Critical couplings of the finite-range well (1 − √r)/√r in four dimensions, from Birman–Schwinger traces

In the continuum in four dimensions, H = −∇² − g v(r) (ħ = 1, mass ½), with v(r) = (1 − √r)/√r for r < 1 and v = 0 beyond. Bound states with ℓ = 0 appear at couplings g₁ < g₂ < …. Bound the first two from the sums Tₙ = Σⱼ gⱼ⁻ⁿ, then repeat for ℓ = 1 and for ℓ = 2.

Bounds are rounded outwards (lower ones down, upper ones up). Percentages come from the printed numbers.

At zero energy the radial function is f, with f″ + 3f′/r = −g v f and f(0) = 1. It joins 1/r² at r = 1 when the Jost function D(g) = f(1) + f′(1)/2 vanishes. In f = Σ(−g)ⁿfₙ, with f₀ = 1, the step from v fₙ to fₙ₊₁ turns r^p into r^(p+2)/((p + 2)(p + 4)). With D = Σ(−g)ⁿdₙ, so that dₙ₊₁ = ∫₀¹ r v fₙ dr/2:

v f₀ = 1/√r − 1
f₁ = 4r^(3/2)/21 − r²/8
d₁ = 1/3 − 1/4 = 1/12 ≈ 0.08333333
v f₁ = 4r/21 − 53r^(3/2)/168 + r²/8
f₂ = 4r³/315 − 53r^(7/2)/3234 + r⁴/192
d₂ = 2/63 − 53/1176 + 1/64 = 65/28224 ≈ 0.002303005
v f₂ = 4r^(5/2)/315 − 1411r³/48510 + 745r^(7/2)/34496 − r⁴/192
f₃ = 16r^(9/2)/36855 − 1411r⁵/1697850 + 149r^(11/2)/284592 − r⁶/9216
d₃ = 4/2835 − 1411/485100 + 745/379456 − 1/2304 = 97019/3073593600 ≈ 0.00003156533
d₄ ≈ 2.577084×10⁻⁷, d₅ ≈ 1.394256×10⁻⁹, d₆ ≈ 5.361372×10⁻¹²

Decimals are shown rounded, and later steps use unrounded values. D is the determinant Π(1 − g/gⱼ) of a positive kernel, so T₁ = d₁, T₂ = d₁T₁ − 2d₂, and so on by Newton's identities:

T₂ = 1/144 − 65/14112 = 11/4704 ≈ 0.002338435
T₃ = 11/56448 − 65/338688 + 97019/1024531200 = 397/4065600 ≈ 0.00009764856
T₄ ≈ 8.137380×10⁻⁶ − 5.385427×10⁻⁶ + 2.630444×10⁻⁶ − 1.030833×10⁻⁶ ≈ 4.351564×10⁻⁶
T₅ ≈ 1.970543×10⁻⁷, T₆ ≈ 8.963216×10⁻⁹

Positivity means Tₙ^(−1/n) < g₁ < Tₙ₋₁/Tₙ. By Bonferroni's inequalities, the first zero of D cut off at order n is a lower bound for odd n and an upper one for even n. A validated node count gives 21.94390 < g₁ < 21.94391, and brackets give each printed bound's relative error, from the middle of that interval.

n | Tₙ^(−1/n) | Tₙ₋₁/Tₙ | zero at order n
1 | 12.0 (45%) | none | 12.0 (45%)
2 | 20.6 (6.1%) | 35.7 (63%) | none
3 | 21.71 (1.1%) | 24.0 (9.4%) | 20.0 (8.9%)
4 | 21.894 (0.23%) | 22.44 (2.3%) | 22.34 (1.8%)
5 | 21.932 (0.054%) | 22.09 (0.67%) | 21.913 (0.14%)
6 | 21.9409 (0.014%) | 21.985 (0.19%) | 21.9459 (0.0091%)

Four traces also define a 2×2 Ritz problem, (T₁ − gT₂)(T₃ − gT₄) = (T₂ − gT₃)², or g² − 209.6216g + 4166.505 = 0. Its roots G₁ ≈ 22.235 and G₂ ≈ 187.39 give g₁ ≤ 22.24, 1.7 times closer than T₃/T₄, and g₂ ≤ 188. Taking G₂⁻⁴ ≈ 8.11×10⁻¹⁰ out of T₄ raises that trace's bound from 21.8946 to g₁ ≥ 21.8957, which removes 2.2% of its error. Taking G₁⁻² ≈ 0.0020227 out of T₂ gives g₂ ≥ 56.2, which is 22% below the node count's g₂ ≈ 72.163.

For ℓ = 1, the divisor is (p + 2)(p + 6) and D = f(1) + f′(1)/4:
v f₀ = 1/√r − 1
f₁ = 4r^(3/2)/33 − r²/12
d₁ = 1/6 − 1/8 = 1/24 ≈ 0.04166667
v f₁ = 4r/33 − 9r^(3/2)/44 + r²/12
f₂ = 4r³/693 − 3r^(7/2)/385 + r⁴/384
d₂ = 1/99 − 9/616 + 1/192 = 31/44352 ≈ 0.0006989538
v f₂ = 4r^(5/2)/693 − 47r³/3465 + 1537r^(7/2)/147840 − r⁴/384
f₃ = 16r^(9/2)/106029 − 47r⁵/155925 + 1537r^(11/2)/7724640 − r⁶/23040
d₃ = 2/6237 − 47/69300 + 1537/3252480 − 1/9216 = 11437/1756339200 ≈ 6.511840×10⁻⁶
d₄ ≈ 3.888894×10⁻⁸
T₂ = 1/576 − 31/22176 = 5/14784 ≈ 0.0003382035
T₃ = 5/354816 − 31/1064448 + 11437/585446400 = 293/65049600 ≈ 4.504255×10⁻⁶
T₄ ≈ 1.8767730×10⁻⁷ − 2.3638860×10⁻⁷ + 2.7132667×10⁻⁷ − 1.5555575×10⁻⁷ ≈ 6.705962×10⁻⁸
Then g² − 531.3847g + 30648.68 = 0, so 62.14 ≤ g₁ ≤ 65.9 and, from T₃, 100 ≤ g₂ ≤ 466.

For ℓ = 2, the divisor is (p + 2)(p + 8) and D = f(1) + f′(1)/6:
v f₀ = 1/√r − 1
f₁ = 4r^(3/2)/45 − r²/16
d₁ = 1/9 − 1/12 = 1/36 ≈ 0.02777778
v f₁ = 4r/45 − 109r^(3/2)/720 + r²/16
f₂ = 4r³/1215 − 109r^(7/2)/23940 + r⁴/640
d₂ = 2/405 − 109/15120 + 1/384 = 121/362880 ≈ 0.0003334436
v f₂ = 4r^(5/2)/1215 − 5071r³/646380 + 937r^(7/2)/153216 − r⁴/640
f₃ = 16r^(9/2)/229635 − 461r⁵/3231900 + 937r^(11/2)/9690912 − r⁶/46080
d₃ = 4/32805 − 5071/19391400 + 937/5056128 − 1/23040 ≈ 2.341851×10⁻⁶
d₄ ≈ 1.096649×10⁻⁸
T₂ = 1/1296 − 121/181440 = 19/181440 ≈ 0.0001047178
T₃ = 19/6531840 − 121/13063680 + 287729/40954636800 = 983/1462665600 ≈ 6.720607×10⁻⁷
T₄ ≈ 1.8668352×10⁻⁸ − 3.4917481×10⁻⁸ + 6.5051423×10⁻⁸ − 4.3865976×10⁻⁸ ≈ 4.936318×10⁻⁹
Then g² − 1022.808g + 118037.6 = 0, so 119.3 ≤ g₁ ≤ 133 and, from T₃, 160 ≤ g₂ ≤ 891.

In these two cases node counts give g₁ ≈ 62.898 and 122.58, and g₂ ≈ 137.29 and 220.91, so g₂/g₁ goes from 3.29 to 2.18 and 1.80. Bargmann's 1/T₁ now falls short of g₁ by 62% and 71%, and T₂^(−1/2) by 14% and 20%. These intervals don't order the second ℓ = 0 level and the first ℓ = 2 level, which the node count puts at g ≈ 72.163 and 122.58.